A sum of squares for the cluster model in a field on a graph of five sites and seven bonds

Each site has a spin ½ with Pauli matrices X, Y, Z, and a string is a product of these. Enclose the lowest eigenvalue E₀ of
  (a) H = −2X₁Z₂Z₃ − Z₁X₂Z₃Z₄Z₅ − Z₁Z₂X₃Z₄Z₅ − 2Z₂Z₃X₄ − 2Z₂Z₃X₅ − Y₁ − Y₂ − Y₃ − Y₄ − Y₅
  (b) H = −X₁Z₂Z₃ − Z₁X₂Z₃Z₄Z₅ − Z₁Z₂X₃Z₄Z₅ − Z₂Z₃X₄ − Z₂Z₃X₅ − X₁ − X₂ − X₃ − X₄ − X₅

Bounds are rounded outwards (lower ones down, upper ones up). Unless stated otherwise, percentages come from the rounded numbers as printed.

(a) Giving each term its own lowest eigenvalue, E₀ ≥ −13. The aim is to write the energy as a constant plus squares A†A, whose means cannot be negative. H is unchanged by the site permutations (1 4 5), (1 4) and (2 3). Average the ground state over the group that these generate, and write ≃ between operators that then have equal means. Then H ≃ −6X₁Z₂Z₃ − 2Z₁Z₂X₃Z₄Z₅ − 3Y₁ − 2Y₂. In A†A, two strings with real coefficients leave a cross term only if they commute, and a relative factor i reverses that. Take
  A₁ = 9 − 6X₁Z₂Z₃ − 3Z₁X₂Z₃Z₄Z₅ − 3Y₁ − Y₄ − Y₅ − 2iX₁Z₂X₃
    A₁†A₁ = 141 − 108X₁Z₂Z₃ − 54Z₁X₂Z₃Z₄Z₅ − 54Y₁ − 18Y₄ − 18Y₅ + 36Y₁Y₂Z₄Z₅ + 12X₁Z₂Z₃Y₄ + 12X₁Z₂Z₃Y₅ − 24Y₃ − 12Y₁Y₂Y₃Z₄Z₅ + 6Y₁Y₄ + 6Y₁Y₅ + 12Z₁Z₂X₃ + 2Y₄Y₅ ≃ 141 − 108X₁Z₂Z₃ − 54Z₁Z₂X₃Z₄Z₅ − 90Y₁ + 36Y₁Y₂Z₄Z₅ + 24Y₁Z₂Z₃X₄ − 24Y₂ − 12Y₁Y₂Y₃Z₄Z₅ + 14Y₁Y₄ + 12Z₁Z₂X₃
  A₂ = 6Z₂Z₃X₅ − 2Y₄ + 3iZ₂X₃X₅ − 5X₄X₅ − iZ₁X₂X₃Z₄Z₅
    A₂†A₂ = 75 − 24Z₂Z₃Y₄X₅ − 36Y₃ − 60Z₂Z₃X₄ + 12Z₁Y₂Y₃Z₄Y₅ − 4Z₁X₂X₃X₄Z₅ − 6Z₁Y₂Z₄Y₅ ≃ 75 − 24Y₁Z₂Z₃X₄ − 36Y₂ − 60X₁Z₂Z₃ + 12Y₁Y₂Y₃Z₄Z₅ − 4Z₁X₂X₃Z₄X₅ − 6Y₁Y₂Z₄Z₅
  A₃ = 3Z₁ − 3iY₁Z₂Z₃ + 7iZ₂Z₃Y₅ − 6Z₁X₂Z₃Z₄
    A₃†A₃ = 103 − 18X₁Z₂Z₃ − 36X₂Z₃Z₄ − 42Y₁Y₅ − 84Z₁Y₂Z₄Y₅ ≃ 103 − 18X₁Z₂Z₃ − 36Z₁Z₂X₃ − 42Y₁Y₄ − 84Y₁Y₂Z₄Z₅
Let W = 3A₁†A₁ + 3A₂†A₂ + A₃†A₃, and compare it with the energy term by term:
operator | coefficient in W | in 90H
X₁Z₂Z₃ | 3·(−108) + 3·(−60) − 18 = −522 | −540
Z₁Z₂X₃Z₄Z₅ | 3·(−54) = −162 | −180
Y₁ | 3·(−90) = −270 | −270
Y₂ | 3·(−24) + 3·(−36) = −180 | −180
Y₁Y₂Z₄Z₅ | 3·36 + 3·(−6) − 84 = 6 | 0
Y₁Z₂Z₃X₄ | 3·24 + 3·(−24) = 0 | 0
Y₁Y₂Y₃Z₄Z₅ | 3·(−12) + 3·12 = 0 | 0
Y₁Y₄ | 3·14 − 42 = 0 | 0
Z₁Z₂X₃ | 3·12 − 36 = 0 | 0
Z₁X₂X₃Z₄X₅ | 3·(−4) = −12 | 0
1 | 3·141 + 3·75 + 103 = 751 | 0
So 90H ≃ W − 751 − 18X₁Z₂Z₃ − 18Z₁Z₂X₃Z₄Z₅ − 6Y₁Y₂Z₄Z₅ + 12Z₁X₂X₃Z₄X₅. As ⟨W⟩ ≥ 0 and no string's mean exceeds 1 in size, E₀ ≥ (−751 − 18 − 18 − 6 − 12)/90 = −161/18 ≥ −8.9445.

For an upper bound, start from the state with X₁Z₂Z₃ = Z₂Z₃X₄ = Z₂Z₃X₅ = Z₁Z₂X₃Z₄Z₅ = Z₁X₂Z₃Z₄Z₅ = 1. With c = cos θ and s = sin θ, U = exp(iθG/2) has U†PU = cP + i·sPG if P anticommutes with G. Apply U in turn for
  G = Z₂X₃X₅, c₁ = 40/41, s₁ = 9/41
  G = Z₁X₂Z₃X₄Z₅, c₂ = 40/41, s₂ = 9/41
  G = X₁Z₂X₃Z₄Z₅, c₃ = 40/41, s₃ = 9/41
  G = Z₁Z₂X₃Z₄X₅, c₄ = 40/41, s₄ = 9/41
Only products of the fixed strings have nonzero means in the starting state, so ⟨X₁Z₂Z₃⟩ = c₁c₃ = 1600/1681, ⟨Z₁X₂Z₃Z₄Z₅⟩ = ⟨Z₁Z₂X₃Z₄Z₅⟩ = c₁c₂c₃c₄ − s₁s₂s₃s₄ = 1519/1681, ⟨Z₂Z₃X₄⟩ = c₁c₂ = 1600/1681, ⟨Z₂Z₃X₅⟩ = c₁c₄ = 1600/1681, ⟨Y₁⟩ = c₁c₂s₃c₄ + s₁s₂c₃s₄ = 360/1681, ⟨Y₂⟩ = ⟨Y₃⟩ = s₁c₂c₃c₄ + c₁s₂s₃s₄ = 360/1681, ⟨Y₄⟩ = c₁s₂c₃c₄ + s₁c₂s₃s₄ = 360/1681, ⟨Y₅⟩ = s₁s₂s₃c₄ + c₁c₂c₃s₄ = 360/1681. This gives ⟨H⟩ = −2·(1600/1681) − 1519/1681 − 1519/1681 − 2·(1600/1681) − 2·(1600/1681) − 360/1681 − 360/1681 − 360/1681 − 360/1681 − 360/1681 ≤ −8.5889.

Hence −8.9445 ≤ E₀ ≤ −8.5889, a gap of 4.1% of the trial energy's depth below the spectrum's mean (at 0). Numerically (uncertified) E₀ ≈ −8.5952, so the lower bound has 98% of the slack. Of the unrounded lower bound's slack in the ground state, in shares rounded to add up, the squares in turn hold 11%, 15%, 27%, and the leftover terms 47%.

(b) Term by term, E₀ ≥ −10. Average as before. Then H ≃ −3X₁Z₂Z₃ − 2Z₁Z₂X₃Z₄Z₅ − 3X₁ − 2X₂. Take
  A₁ = 3 − 3Z₂Z₃X₄ − X₂ + iZ₂Y₃X₄
    A₁†A₁ = 20 − 18Z₂Z₃X₄ − 6X₂ − 6X₃ − 2Y₂Y₃X₄ ≃ 20 − 18X₁Z₂Z₃ − 12X₂ − 2X₁Y₂Y₃
  A₂ = 3 − Z₁Z₂X₃Z₄Z₅ − 3X₅ − iZ₁X₂Z₃Z₄Y₅
    A₂†A₂ = 20 − 6Z₁Z₂X₃Z₄Z₅ − 18X₅ + 2Y₂Y₃X₅ − 6Z₁X₂Z₃Z₄Z₅ ≃ 20 − 12Z₁Z₂X₃Z₄Z₅ − 18X₁ + 2X₁Y₂Y₃
Let W = A₁†A₁ + A₂†A₂:
operator | in W | in 6H
X₁Z₂Z₃ | −18 | −18
Z₁Z₂X₃Z₄Z₅ | −12 | −12
X₁ | −18 | −18
X₂ | −12 | −12
X₁Y₂Y₃ | −2 + 2 = 0 | 0
1 | 20 + 20 = 40 | 0
So 6H ≃ W − 40. As ⟨W⟩ ≥ 0, E₀ ≥ −20/3 ≥ −6.6667.

For an upper bound, take these blocks side by side (unnormalized, with Z = 1 on ↑):
  |↑↑⟩ + |↑↓⟩ + |↓↑⟩ + |↓↓⟩ on sites 1 and 5, with ⟨X₁⟩ = ⟨X₅⟩ = 1, ⟨Z₁Z₅⟩ = 0
  3|↑↑⟩ + |↑↓⟩ + |↓↑⟩ + 3|↓↓⟩ on sites 2 and 3, with ⟨X₂⟩ = ⟨X₃⟩ = 3/5, ⟨X₂Z₃⟩ = ⟨Z₂X₃⟩ = 0, ⟨Z₂Z₃⟩ = 4/5
  |↑⟩ + |↓⟩ on site 4, with ⟨X₄⟩ = 1, ⟨Z₄⟩ = 0
A term's mean is the product of its parts' means in the blocks. This gives ⟨H⟩ = −4/5 − 4/5 − 4/5 − 1 − 3/5 − 3/5 − 1 − 1 = −33/5 = −6.6.

Hence −6.6667 ≤ E₀ ≤ −6.6, a gap of 1.0% of the trial energy's depth below the spectrum's mean (at 0). Numerically E₀ ≈ −6.6332, so the lower bound has 50% of the slack. The squares hold 50%, 50%.